A one-dimensional complex ABC with contact forces

The real line holds one particle A of mass 4 and charge −1, one particle B of mass 2 and charge −1 and one particle C of mass 1 and charge 6. H = Σpᵢ²/2mᵢ + Σgᵢⱼδ(xᵢ − xⱼ) over three pairs (ħ = 1), with the charges' products g(AB) = 1, g(AC) = −6 and g(BC) = −6. Is ABC stable, and where is the bottom E of its spectrum?

Decimal bounds, including those on the margin of stability, are rounded outwards (lower ones down, upper ones up). Percentages come from the printed bounds.

A pair of reduced mass μ has the cusp exp(−κ|x|), with κ = −μg: κ(AB) = −1 × 4/3 = −4/3, κ(AC) = 6 × 4/5 = 24/5 and κ(BC) = 6 × 2/3 = 4. So AC is bound at −½ × 24/5 × 6 = −72/5 and BC is bound at −½ × 4 × 6 = −12.

Hall–Post: the internal kinetic energy is the sum of the pairs' relative ones with weights (mᵢ + mⱼ)/7, and each weight divides that pair's energy. Dropping the AB repulsion leaves E ≥ −(72/5)/(5/7) − 12/(3/7) = −1204/25 = −48.1600.

Barta: E is at least the least Hψ/ψ of any positive ψ. The product ψ of the three cusps cancels every δ, and decays in each gap at the rate a = Σκ of the pairs spanning it. With vᵢ = −∂ᵢ ln ψ/mᵢ, the three orderings up to reflection have
ordering | a | v | Hψ/ψ = −Σ½mv² | probability
ABC | 52/15, 44/5 | −13/15, −8/3, 44/5 | −338/225 − 64/9 − 968/25 = −142/3 | 5/28
ACB | 52/15, 8/3 | −13/15, 4/5, 4/3 | −338/225 − 8/25 − 16/9 = −18/5 | 33/56
BAC | 8/3, 44/5 | −4/3, −23/15, 44/5 | −16/9 − 1058/225 − 968/25 = −226/5 | 13/56
The least value, in ABC, proves E ≥ −142/3 ≥ −47.3334. The probabilities go as 1/Πa, and averaging gives E ≤ −316/15 ≤ −21.0666.

The v need not be a gradient. Squaring ∂ᵢ + mᵢvᵢ proves E ≥ −max Σ½mv² whenever the separation speeds of two neighbours, before and after their exchange, add up to at least −2g: −2 for AB, 12 for AC and 12 for BC. The optimum rounds to this, with v reversed and negated in mirror images.
ordering | v | Σ½mv²
ABC | −0.56, −2.3, 6.83 | 29.24165
ACB | −2.38, 1.27, 4.14 | 29.27485
BAC | −1.01, −1.27, 7.08 | 29.3091
In BAC, for instance, BA has −0.26 − 1.74 = −2 with ABC and AC has 8.35 + 3.65 = 12 with BCA. Hence E ≥ −29.3091.

For an upper bound, let the rate in a gap depend freely on the two groups that it separates: a = 5.8 for A–BC, 4.8 for B–AC and 7.8 for C–AB.
ordering | probability | v | Σ½mv² | contacts Σga
ABC | 0.2609 | −1.45, −1, 7.8 | 35.63 | 5.8 − 46.8 = −41
ACB | 0.4239 | −1.45, 1, 2.4 | 10.47 | −34.8 − 28.8 = −63.6
BAC | 0.3152 | −2.4, −0.75, 7.8 | 37.31 | 4.8 − 46.8 = −42
The unrounded entries give E ≤ −25.4067, and sums of 3, 8 and 24 such functions give −26.0000, −26.3314 and −26.4142 (0.71 s).

Against E ≤ −26.4142, relative gaps are 82% for Hall–Post, 79% for Barta and 11% for the unrounded v, whose bound is −29.2765 (8 ms). Dropping the AB repulsion lowers that to −31.339. Uncertified, the optimum's multipliers (and the trial state) give probability 0.281 (0.382) to ACB, 0.379 (0.340) to BAC and 0.340 (0.278) to ABC, while ⟨δ⟩ is 1.52 (2.72) for AB, 5.36 (5.03) for AC and 4.65 (4.23) for BC.

Thresholds are −72/5 for B + AC, −12 for A + BC and 0 for C + AB. So ABC is stable, by at least 12.0142 and at most 14.8765, against B + AC.